Lower bounds from smaller clusters, for t t d̄ π⁻

Four point charges move in continuous three-dimensional space, with H = Σ pᵢ²/2mᵢ + Σᵢ<ⱼ qᵢqⱼ/rᵢⱼ and ħ = 1. Particles 1 to 4 are t, t, d̄, π⁻, with charges +1, +1, −1, −1 and masses 26.58, 26.58, 17.75, 1.321 in muon masses, so that energies are in muonic hartree. Only Coulomb forces act, and nothing decays. E is the bottom of the spectrum, at zero total momentum, with identical particles symmetric in space. Labels such as 13 name groups of particles. Bound E by splitting H.

Bounds are rounded outwards (lower ones down, upper ones up), with the hydrogen molecules' inverse masses rounded down. Gaps, and percentages of them, come from the printed numbers.

If H is split into pieces, E is at least the sum of their ground energies. An attraction −g/r with kinetic energy νk²/2, where the momentum k is conjugate to the separation, has the ground energy −g²/(2ν). An isolated pair has ν = 1/mᵢ + 1/mⱼ:
attracting pairs | g | ν | energy alone
13, 23 | 1 | 1/26.58 + 1/17.75 | −5.321
14, 24 | 1 | 1/26.58 + 1/1.321 | −0.6292

Drop the repulsions (12, 34) and divide each particle's kinetic energy equally among its attractions. Rounded down, the pairs get ν₁₃ = ν₂₃ = 0.04698; ν₁₄ = ν₂₄ = 0.3973, so E ≥ −½[2 × 1/0.04698 + 2 × 1/0.3973] ≥ −23.803. Better, particle 1 gives all to 13; 2 gives all to 23; 3 gives 0.5 to 13 and 0.5 to 23; 4 gives 0.5 to 14 and 0.5 to 24. Then ν₁₃ = ν₂₃ = 0.06579; ν₁₄ = ν₂₄ = 0.3785, and E ≥ −½[2 × 1/0.06579 + 2 × 1/0.3785] ≥ −17.842.

At zero total momentum p₁ can be eliminated, and any combination Σcₙpₙ with cⱼ − cᵢ = 1 (and c₁ = 0) is conjugate to the separation of i and j. A semidefinite program picks
k₁₃ = 0.665p₂ + p₃ + 0.46p₄, ν₁₃ = 0.0842
k₁₄ = 0.03p₂ + 0.021p₃ + p₄, ν₁₄ = 0.398
k₂₃ = −0.665p₂ + 0.335p₃ − 0.205p₄, ν₂₃ = 0.0842
k₂₄ = −0.03p₂ − 0.009p₃ + 0.97p₄, ν₂₄ = 0.398
To three decimals, Σνk² is 0.075p₂² + 0.094p₃² + 0.794p₄² + 0.075p₂·p₃ + 0.075p₂·p₄ + 0.076p₃·p₄, and twice the kinetic energy is 0.075p₂² + 0.094p₃² + 0.795p₄² + 0.075p₂·p₃ + 0.075p₂·p₄ + 0.075p₃·p₄. Unrounded, the latter minus the former is positive semidefinite. So E ≥ −½[2 × 1/0.0842 + 2 × 1/0.398] ≥ −14.390.

A triple can also keep part of a repulsion. Each takes a positive part of the kinetic form, which fixes its three ν (rounded here, with their shares of the isolated values; the rest of each is spent in triples that lack that pair). Its energy is at least inf (hφ)/φ for its Hamiltonian h and any φ > 0 (Barta). Here log φ is a polynomial of 255 terms in compactified distances, and Bernstein expansions verify the infimum. With optimized shares:
134 (and likewise 234): potential −0.16/r₁₃ − 0.7/r₁₄ + 0.5/r₃₄, with ν₁₃ = 0.01727 (18%), ν₁₄ = 0.29009 (37%), ν₃₄ = 0.20627 (25%). Its pair 14 alone would have −0.8446, and the triple is above −0.8670.
123: potential −0.84/r₁₃ − 0.84/r₂₃ + 0.93/r₁₂, with ν₁₃ = 0.07654 (81%), ν₂₃ = 0.07654 (81%), ν₁₂ = 0.03665 (49%). Its pair 13 alone would have −4.609, and the triple is above −4.6616.
124: potential −0.3/r₁₄ − 0.3/r₂₄ + 0.07/r₁₂, with ν₁₄ = 0.2963 (37%), ν₂₄ = 0.2963 (37%), ν₁₂ < 0.0001. Its pair 14 alone would have −0.1519, and the triple is above −0.3900.
So E ≥ −2 × 0.8670 − 4.6616 − 0.3900 ≥ −6.786.

Alternatively, keep all six forces. At each distance R of its nuclei, a hydrogen molecule's electrons lie above the clamped curve W(R), which includes 1/R and is bounded below separately. Let −ε(s) be the resulting lower bound on the nuclear motion sk²/2 + W, so that ε(0) = 1.1746. Let 3 and 4 play the molecule's electrons, with an inverse mass of at least a = 0.05633, and keep only the relative motion of 1 and 2, whose inverse masses, rounded down, add up to ν = 0.07524. Scaling gives s = ν/a ≥ 1.3, and E ≥ −ε/a = −1.0118/0.05633 ≥ −17.963. Better, give a share θ of the whole potential to this molecule, with a = 0.05633, and the rest to a second, of opposite charges, in which 1 and 2 play the electrons, with inverse mass b = 0.03649. What is left lets the nuclei vibrate with s = (0.07524 − 2b)/a ≥ 0.04 and (0.81333 − 2a)/b ≥ 19. So E ≥ −1.1181θ²/a − 1.0118(1 − θ)²/b, whose maximum, near θ = 0.583, is at least −11.569. The value ε = 1.0118 isn't set by the well, but is all that is proved about W beyond R = 170.

From above, 200 correlated Gaussians give E ≤ −6.238, in ball arithmetic. Relative to that energy:
pieces | E ≥ | gap | seconds
pairs, equal shares | −23.803 | 282% | –
pairs, tuned shares | −17.842 | 186% | –
pairs, mixed momenta | −14.390 | 131% | 0.05
triples | −6.786 | 8.8% | 120
one hydrogen molecule | −17.963 | 188% | –
two hydrogen molecules | −11.569 | 85% | –
Thus −6.786 ≤ E ≤ −6.238, from the row for triples. Triples close 93% of the gap that pairs leave.

The rest is uncertified. The triples' own trial energies add up to −6.677, so up to about 20% of their gap comes from bounding them, and the rest from the splitting. With the repulsions dropped, the best triples would give about −14.0. In the Gaussian state the repulsion is 3.45 (12) and 1.17 (34), or 57% of the pairs' gap of 8.152. Each triple's mean in that state exceeds its bound. The last column is the loss, relative to |E|, of the best splitting without that triple and its copies.
triple | mean | excess, over all copies | loss without it
134 (×2) | −0.7027 | 0.3286 | 19%
123 | −4.5807 | 0.0809 | 85%
124 | −0.2521 | 0.1379 | 2.2%

The relaxations' optimal ⟨1/r⟩, beside the Gaussian state's:
pairs | coupling | pairs' optimum | triples' optimum | Gaussians
12 | +1 | dropped | 1.5 | 3.45
13, 23 | −1 | 11.9 | 6.3 | 7.33
14, 24 | −1 | 2.51 | 1.5 | 1.22
34 | +1 | dropped | 0.65 | 1.17